Proving the ground-state spin of a pentagonal pyramid as a site energy varies

The six sites have one orbital each, and the 10 bonds are 1–2–3–4–5–6, 1–5, 1–6, 2–6, 3–6 and 4–6. The Hamiltonian is H = −t Σ hᵢⱼ + U Σ nᵢ↑nᵢ↓, where hᵢⱼ = Σσ (c†ᵢσ cⱼσ + h.c.) hops along a bond. Here t = 1 and U = 6, so energies are in units of t.

Let H(λ) be this Hamiltonian with the energy of sites 1, 2 and 3 lowered by λ. E(S) is the finite model's lowest energy with four electrons and total spin S. Which spin is lowest at each point of 0.5 ≤ λ ≤ 3?

Lower bounds are rounded down, intervals where the spin is proved are rounded inwards, and those that contain a crossing outwards. Percentages come from the printed intervals.

Values on a grid prove nothing in between, but each E is a minimum of functions linear in λ, and so is concave. It therefore lies above the chord through any two lower bounds, between their points, and below the straight line ⟨H(λ)⟩ of any one trial state, whose slope is that state's occupation of the shifted sites, with a minus sign. The lower bounds below come from verified Cholesky factorizations (the numbers of multiplets are 105 for S = 0 and 105 for S = 1; 0.1 s in all), and the lines from the lowest state at each point, rounded upwards.

λ | E(0) ≥ | line above E(0) | E(1) ≥ | line above E(1) | other spins ≥
0.5 | −7.1958 | −5.9813 − 2.4288λ | −7.4279 | −6.3447 − 2.1661λ | −4.3827
1.5 | −9.7155 | −5.809 − 2.6042λ | −9.7206 | −6.0972 − 2.4154λ | −7.1359
1.53 | −9.7937 | −5.8019 − 2.6089λ | −9.7932 | −6.0865 − 2.4226λ | −7.2204
2 | −11.0365 | −5.6803 − 2.678λ | −10.9574 | −5.8962 − 2.5305λ | −8.5548
3 | −13.7784 | −5.3758 − 2.8008λ | −13.5931 | −5.3882 − 2.7349λ | −11.4397

The lines above E(0) from λ = 2 and 3 meet at λ ≈ 2.47964, at a height of −12.3208. The nearest rival chord, under E(1), is at −12.2216 there and clears both ends too, so S = 0 on that whole interval. Between λ = 2 and 1.53, the chord under E(1) minus the line −5.6803 − 2.678λ above E(0) goes from 0.0789 to −0.01556, which gives S = 0 from 2 down to 1.608. The points were chosen one at a time, each near the middle of a long stretch that was still open. Using every interval's chords and the lines from its two ends, they decide this much:

point added | proved | share of the range left open
0.5 and 3 | S = 1 on (0.5, 0.99); S = 0 on (2.45, 3) | 58%
2 | S = 1 on (0.5, 1.08); S = 0 on (1.76, 3) | 27%
1.5 | S = 1 on (0.5, 1.521); S = 0 on (1.541, 3) | 0.80%
1.53 | S = 1 on (0.5, 1.5266); S = 0 on (1.5284, 3) | 0.072%

The triplet and the singlet cross somewhere in 1.5266 ≤ λ ≤ 1.5284. At λ = 1.53 their lines' slopes are −2.4226 and −2.6089, so raising λ favours the singlet.